Kambe's coupling scheme for a Heisenberg magnet on a graph of five sites and seven bonds

Site i has spin sᵢ and spin vector Sᵢ (ħ = 1). Find the lowest eigenvalue E₀, and the fields h at which the magnetization jumps when −hΣᵢ Sᵢᶻ is added, for
  (a) H = 6S₁·S₂ + S₁·S₄ + S₁·S₅ + S₂·S₄ + S₂·S₅ + S₃·S₄ + S₃·S₅, with spin 1/2 on sites 1, 2 and 3; 1 on sites 4 and 5
  (b) H = 2S₁·S₂ + S₁·S₄ + S₁·S₅ + S₂·S₄ + S₂·S₅ + S₃·S₄ + S₃·S₅, with all spins 1/2
  (c) H = −S₁·S₂ + 3S₁·S₄ + 3S₁·S₅ + 3S₂·S₄ + 3S₂·S₅ + 3S₃·S₄ + 3S₃·S₅, with all spins 1
  (d) H = −S₁·S₂ + 3S₁·S₄ + 3S₁·S₅ + 3S₂·S₄ + 3S₂·S₅ + 3S₃·S₄ + 3S₃·S₅, with all spins 3/2

(a) Let A = S₁ + S₂, B = A + S₃, C = S₄ + S₅, S = B + C. Then
  H = 6S₁·S₂ + B·C = 3A² − (1/2)B² − (1/2)C² + (1/2)S² − 9/2.
These squares commute, a group of spin p has the square p(p + 1), and only the triangle rule ties their spins. For each spin of each group, keep the least sum of the terms within it, with the spins of its two parts that reach it:
  For A, spin 0 gives 0; 1 gives 6
  For B, spin 1/2 from (0, 1/2) gives −3/8; 3/2 from (1, 1/2) gives 6 − 15/8 = 33/8
  For C, spin 0 gives 0; 1 gives −1; 2 gives −3
  For S, spin 1/2 from (1/2, 1) gives −3/8 − 1 + 3/8 = −1; 3/2 from (1/2, 2) gives −3/8 − 3 + 15/8 = −3/2; 5/2 from (1/2, 2) gives −3/8 − 3 + 35/8 = 1; 7/2 from (3/2, 2) gives 33/8 − 3 + 63/8 = 9

So E₀ = −3/2 − 9/2 = −6, at total spin 3/2. Minimizing each square separately would give −9, 50% too low. The slopes of the lower convex hull of the last line are the fields: the magnetization jumps to 5/2 at h = 5/2 and to 7/2 at h = 8.

(b) With the same groups,
  H = 2S₁·S₂ + B·C = A² − (1/2)B² − (1/2)C² + (1/2)S² − 3/2.
The least partial sums are
  For A, spin 0 gives 0; 1 gives 2
  For B, spin 1/2 from (0, 1/2) gives −3/8; 3/2 from (1, 1/2) gives 2 − 15/8 = 1/8
  For C, spin 0 gives 0; 1 gives −1
  For S, spin 1/2 from (1/2, 1) gives −3/8 − 1 + 3/8 = −1; 3/2 from (1/2, 1) gives −3/8 − 1 + 15/8 = 1/2; 5/2 from (3/2, 1) gives 1/8 − 1 + 35/8 = 7/2

So E₀ = −1 − 3/2 = −5/2, at total spin 1/2. Minimizing each square separately would give −4, 60% too low. The magnetization jumps to 3/2 at h = 3/2 and to 5/2 at h = 3.

(c) With the same groups,
  H = −S₁·S₂ + 3B·C = −(1/2)A² − (3/2)B² − (3/2)C² + (3/2)S² + 2.
The least partial sums are
  For A, spin 0 gives 0; 1 gives −1; 2 gives −3
  For B, spin 0 from (1, 1) gives −1; 1 from (2, 1) gives −3 − 3 = −6; 2 from (2, 1) gives −3 − 9 = −12; 3 from (2, 1) gives −3 − 18 = −21
  For C, spin 0 gives 0; 1 gives −3; 2 gives −9
  For S, spin 0 from (2, 2) gives −12 − 9 = −21; 1 from (3, 2) gives −21 − 9 + 3 = −27; 2 from (3, 2) gives −21 − 9 + 9 = −21; 3 from (3, 2) gives −21 − 9 + 18 = −12; 4 from (3, 2) gives −21 − 9 + 30 = 0; 5 from (3, 2) gives −21 − 9 + 45 = 15

So E₀ = −27 + 2 = −25, at total spin 1. Minimizing each square separately would give −28, 12% too low. The magnetization jumps to 2 at h = 6, to 3 at h = 9, to 4 at h = 12 and to 5 at h = 15.

(d) With the same groups,
  H = −S₁·S₂ + 3B·C = −(1/2)A² − (3/2)B² − (3/2)C² + (3/2)S² + 15/4.
The least partial sums are
  For A, spin 0 gives 0; 1 gives −1; 2 gives −3; 3 gives −6
  For B, spin 1/2 from (2, 3/2) gives −3 − 9/8 = −33/8; 3/2 from (3, 3/2) gives −6 − 45/8 = −93/8; 5/2 from (3, 3/2) gives −6 − 105/8 = −153/8; 7/2 from (3, 3/2) gives −6 − 189/8 = −237/8; 9/2 from (3, 3/2) gives −6 − 297/8 = −345/8
  For C, spin 0 gives 0; 1 gives −3; 2 gives −9; 3 gives −18
  For S, spin 1/2 from (7/2, 3) gives −237/8 − 18 + 9/8 = −93/2; 3/2 from (9/2, 3) gives −345/8 − 18 + 45/8 = −111/2; 5/2 from (9/2, 3) gives −345/8 − 18 + 105/8 = −48; 7/2 from (9/2, 3) gives −345/8 − 18 + 189/8 = −75/2; 9/2 from (9/2, 3) gives −345/8 − 18 + 297/8 = −24; 11/2 from (9/2, 3) gives −345/8 − 18 + 429/8 = −15/2; 13/2 from (9/2, 3) gives −345/8 − 18 + 585/8 = 12; 15/2 from (9/2, 3) gives −345/8 − 18 + 765/8 = 69/2

So E₀ = −111/2 + 15/4 = −207/4, at total spin 3/2. Minimizing each square separately would give −225/4, 8.7% too low. The magnetization jumps to 5/2 at h = 15/2, to 7/2 at h = 21/2, to 9/2 at h = 27/2, to 11/2 at h = 33/2, to 13/2 at h = 39/2 and to 15/2 at h = 45/2.